LiB⁷⁺ at a bond length of 1.5: bounding the mean inverse distance from the nucleus of charge 5 from both sides by a moment bootstrap

An electron moves around two fixed nuclei on the z axis: A, of charge 5, at z = −0.75, and B, of charge 3, at z = 0.75. The boron nucleus is A, not B. The electron's distances are a from A and b from B. E is the ground-state energy. In atomic units, without the constant Coulomb energy between A and B,
  H = −∇²/2 + V, with V = −5/a − 3/b.
Take it as known from a trial state that E ≤ −14.5073. The trial state's other means are not bounds, however. The task is to bound the mean inverse distance from the nucleus of charge 5 in the exact state, without a basis set.

Use the prolate spheroidal coordinates λ = 2(a + b)/3 and μ = 2(a − b)/3, and let p = λ² − μ², so that λ ≥ 1, −1 ≤ μ ≤ 1 and V = 8μ/(3p) − 32λ/(3p). The lowest state is unique and has no nodes, so it is a function of λ and μ. With Δ = ∇²,
  |∇λ|² = 16(λ² − 1)/(9p), |∇μ|² = 16(1 − μ²)/(9p), ∇λ·∇μ = 0, Δλ = 32λ/(9p), Δμ = −32μ/(9p).
The quantity to bound is the mean of O = 4λ/(3p) − 4μ/(3p). In the trial state, which comes from a large variational calculation, this mean is about 4.99 (computed).

Let ψ be the lowest state, ⟨X⟩ the mean of X with weight |ψ|², and g = ∇ ln ψ. For any function f, ⟨f(H − E)⟩ = 0, which after integrating by parts reads
  ⟨f|g|²/2 + f(V − E) − Δf/4⟩ = 0.
For any vector field Y, integrating by parts gives
  ⟨Y·g + div Y/2⟩ = 0,
where div(h∇v) = ∇h·∇v + hΔv. Here Y and ∇f must stay bounded near the charges, have no jumps, and grow at most like a power, so that no boundary term is left. The bootstrap keeps a few of these identities, forgets that they come from a wave function, and allows any probability distribution of the configuration and of g that satisfies them. The bound is the most extreme mean of any allowed distribution. An identity that this distribution already satisfies can't improve it alone. One that it violates may not either, if other distributions tie with it. To prove a bound, add the identities with multipliers, so that f and Y become sums. Completing the square in g gives
  ⟨f(V − E) − Δf/4 + div Y/2 − |Y|²/(2f)⟩ ≤ 0, provided that f ≥ 0.
As f ≥ 0, this stays true with E raised to −14.5073. Call the function in these brackets U. Then if O + U ≥ C everywhere, ⟨O⟩ ≥ C, and if O − U ≤ C everywhere, ⟨O⟩ ≤ C. “Proved” means that this was verified rigorously for all configurations by Bernstein subdivision. Proved bounds are rounded outwards. Limits are for ε → 0⁺, and a vanishing probability can still add to a mean that is large there. The distributions are rounded, so they meet even the kept identities only to within about 3% of their terms.

Each round scans a list of 26 simple identities for single additions, taking each f with its matching Y. It also looks for groups, by adding all the identities up to some degree and, if they gain, dropping the least useful in turn. It sets aside additions that gain too little, are numerically doubtful, or would bring more than 6 new identities or 14 in all. Of the rest it keeps the one with the largest estimate of ln(old gap/new gap)/(n + 1), even if another has a better bound. Here n is the number of identities added, and the gap is to the trial state's mean of O. Any other additions shown are picked afterwards, and only if their bounds are worse and don't nearly tie. The tests on the distributions also come afterwards, and play no part in the choice.

First the lower bound. Start with (1) and (2):
  (1) f = 1: ⟨|g|²⟩/2 + 8⟨μ/p⟩/3 − 32⟨λ/p⟩/3 − E = 0.
  (2) Y = ∇λ: ⟨∇λ·g⟩ + 16⟨λ/p⟩/9 = 0.
These alone give nothing beyond the range of O itself (computed).

Round 1. Some of the candidate identities:
  (3) Y = μ∇μ: ⟨μ∇μ·g⟩ + 8⟨1/p⟩/9 − 8⟨μ²/p⟩/3 = 0.
  (4) Y = ∇μ: ⟨∇μ·g⟩ − 16⟨μ/p⟩/9 = 0.
  (5) Y = μ²∇μ: ⟨μ²∇μ·g⟩ + 16⟨μ/p⟩/9 − 32⟨μ³/p⟩/9 = 0.
  (6) f = μ: ⟨μ|g|²⟩/2 + 8⟨μ/p⟩/9 − 32⟨λμ/p⟩/3 + 8⟨μ²/p⟩/3 − E⟨μ⟩ = 0.
  (7) Y = μ∇λ: ⟨μ∇λ·g⟩ + 16⟨λμ/p⟩/9 = 0.
Adding identities to those kept so far would give (computed):
  (3): ⟨O⟩ ≥ 3.6
  (4): ⟨O⟩ ≥ 2.0
  (5): ⟨O⟩ ≥ 1.7
  (6) and (7): no gain (meaning under about 1% of what is left to gain)
Keep (3). With f = 0.58 and Y = 1.6∇λ − 1.4μ∇μ, ⟨O⟩ ≥ 3.56 is proved.
The allowed distribution with the smallest ⟨O⟩ is about this one (computed), which no wave function has:
  probability 1 at λ = 1.198, μ = −0.83 (0.28 from A), with g = −2.76∇λ − 2∇μ

Round 2. Some of the candidate identities, tested on this distribution with E = −14.5073:
  (4) as above.
    Here the left side is −1.48 + 1.98 ≈ 0.50.
  (8) Y = μ³∇μ: ⟨μ³∇μ·g⟩ + 8⟨μ²/p⟩/3 − 40⟨μ⁴/p⟩/9 = 0.
    Here the left side is 0.85 + 2.46 − 2.83 ≈ 0.48.
  (9) f = λ: ⟨λ|g|²⟩/2 − 8⟨λ/p⟩/9 − 32⟨λ²/p⟩/3 + 8⟨λμ/p⟩/3 − E⟨λ⟩ = 0.
    Here the left side is 6.5 − 1.4 − 20.5 − 3.6 + 17.4 ≈ −1.6.
  (10) Y = λ∇λ: ⟨λ∇λ·g⟩ + 8⟨λ²/p⟩/3 − 8⟨1/p⟩/9 = 0.
    Here the left side is −3.43 + 5.13 − 1.19 ≈ 0.51.
Adding identities to those kept so far would give (computed):
  (4): ⟨O⟩ ≥ 3.72
  (8): ⟨O⟩ ≥ 3.95
  (9) and (10): ⟨O⟩ ≥ 3.67
Keep (8). With f = 0.95 and Y = 3∇λ + (1.3μ³ − 4μ)∇μ, ⟨O⟩ ≥ 3.91 is proved.
The allowed distribution with the smallest ⟨O⟩ is about this one (computed), which no wave function has:
  probability 0.81 at λ = 1.174, μ = −0.74 (0.33 from A), with g = −3.16∇λ − 2.56∇μ
  probability 0.19 at λ = 1.17, μ = −1 (on the axis, 0.13 from A), with g = −3.16∇λ − 2.84∇μ

Round 3. Some of the candidate identities, tested on this distribution with E = −14.5073:
  (9) as above.
    Here the left side is 8.8 − 1.6 − 21.9 − 3.9 + 17.0 ≈ −1.6.
  (10) as above.
    Here the left side is −3.68 + 5.46 − 1.32 ≈ 0.46.
  (4) as above.
    Here the left side is −2.01 + 2.20 ≈ 0.19.
  (6) as above.
    Here the left side is −6.0 − 1.1 + 15.5 + 2.8 − 11.5 ≈ −0.3.
  (7) as above.
    Here the left side is 2.60 − 2.58 ≈ 0.02.
  (11) Y = λ∇μ: ⟨λ∇μ·g⟩ − 16⟨λμ/p⟩/9 = 0.
    Here the left side is −2.36 + 2.58 ≈ 0.22.
Adding identities to those kept so far would give (computed):
  (9) and (10): no gain
  (4): ⟨O⟩ ≥ 4.11
  (6) and (7): ⟨O⟩ ≥ 3.98
  (6), (7), (9), (10) and (11): ⟨O⟩ ≥ 4.39
Keep (6), (7), (9), (10) and (11). Leaving one of them out would give, for example (computed):
  (6), (7), (9) and (10) alone: ⟨O⟩ ≥ 3.99
  (6), (7), (9) and (11) alone: ⟨O⟩ ≥ 4.11
With f = 0.96 + 0.62λ − 0.75μ and Y = (3.03 + 2.5λ − 3μ)∇λ + (2.5λ − 5.8μ + 0.9μ³)∇μ, ⟨O⟩ ≥ 4.37 is proved.
The allowed distribution with the smallest ⟨O⟩ is about this one (computed), which no wave function has:
  probability 0.731 at λ = 1.131, μ = −0.76 (0.28 from A), with g = −3.65∇λ − 3.07∇μ
  probability 0.22 at λ = 1.17, μ = −1 (on the axis, 0.13 from A), with g = −3.68∇λ − 3.21∇μ
  probability 0.035 at λ = 1.5, μ = 1 (on the axis, 0.38 from B), with g = −3.32∇λ + 1.01∇μ
  probability 0.014 at λ = 1, μ = 0.88 (between A and B, 0.090 from B), with g = −3.14∇λ + 2.16∇μ
  probability 0.058ε at λ = 1/ε + 1, μ = 0 (far away, in the midplane), with g = −4.03∇λ − 4.03∇μ

Round 4. Some of the candidate identities, tested on this distribution with E = −14.5073:
  (12) f = μ²: ⟨μ²|g|²⟩/2 − 8⟨1/p⟩/9 + 8⟨μ²/p⟩/3 − 32⟨λμ²/p⟩/3 + 8⟨μ³/p⟩/3 − E⟨μ²⟩ = 0.
    Here the left side is 7.2 − 1.5 + 3.4 − 15.7 − 2.6 + 10.0 ≈ 0.8.
  (13) Y = μ²∇λ: ⟨μ²∇λ·g⟩ + 16⟨λμ²/p⟩/9 = 0.
    Here the left side is −2.74 + 2.61 ≈ −0.13.
  (14) Y = λμ∇λ: ⟨λμ∇λ·g⟩ + 8⟨λ²μ/p⟩/3 − 8⟨μ/p⟩/9 = 0.
    Here the left side is 3.00 − 4.56 + 1.16 ≈ −0.40.
  (4) as above.
    Here the left side is −2.35 + 2.32 ≈ −0.03.
  (5) as above.
    Here the left side is −1.35 − 2.32 + 3.50 ≈ −0.17.
Adding identities to those kept so far would give (computed):
  (12) and (13): ⟨O⟩ ≥ 4.50
  (14): no gain
  (4): ⟨O⟩ ≥ 4.43
  (5): ⟨O⟩ ≥ 4.92
Keep (5). With f = 0.6338 + 1.344λ + 1.51μ and Y = (2.051 + 5.2λ + 5.5μ)∇λ + (5.2λ − 0.5μ − 6.3μ² − 2.3μ³)∇μ, ⟨O⟩ ≥ 4.915 is proved.

Now the upper bound. Start with (1) and (2).
With f = 0.2 and Y = 3∇λ, ⟨O⟩ ≤ 38 is proved.

Round 1. Adding identities to those kept so far would give (computed):
  (4): ⟨O⟩ ≤ 14
  (6) and (7): ⟨O⟩ ≤ 35
  (7): no gain
  (3): ⟨O⟩ ≤ 7
Keep (3). With f = 0.56 and Y = 3∇λ − 3μ∇μ, ⟨O⟩ ≤ 7.2 is proved.
The allowed distribution with the largest ⟨O⟩ is about this one (computed), which no wave function has:
  probability 0.56 at λ = 1.103, μ = −0.91 (0.14 from A), with g = −5.36∇λ − 4.88∇μ
  probability 0.44 at λ = 1.091, μ = −0.91 (0.14 from A), with g = −5.36∇λ − 4.88∇μ

Round 2. Some of the candidate identities, tested on this distribution with E = −14.5073:
  (4) as above.
    Here the left side is −3.96 + 4.30 ≈ 0.34.
  (6) as above.
    Here the left side is −21.4 − 2.1 + 28.3 + 5.9 − 13.2 ≈ −2.5.
  (7) as above.
    Here the left side is 4.71 − 4.72 ≈ −0.01.
  (9) as above.
    Here the left side is 25.8 − 2.6 − 34.1 − 7.1 + 15.9 ≈ −2.1.
  (10) as above.
    Here the left side is −5.68 + 8.53 − 2.36 ≈ 0.49.
Adding identities to those kept so far would give (computed):
  (4), (6) and (7): ⟨O⟩ ≤ 5.25
  (9) and (10): no gain
  (4): ⟨O⟩ ≤ 6.33
Keep (4), (6) and (7). Leaving one of them out would give, for example (computed):
  (4) and (7) alone: ⟨O⟩ ≤ 6.33
  (6) and (7) alone: ⟨O⟩ ≤ 6.71
  (4) and (6) alone: ⟨O⟩ ≤ 6.33
With f = 1.323 − 1.27μ and Y = (5.59 − 5μ)∇λ + (4.6 − 5.18μ)∇μ, ⟨O⟩ ≤ 5.26 is proved.
One more round was tried, but did not end in a better proved bound.

Together, 4.915 ≤ ⟨O⟩ ≤ 5.26.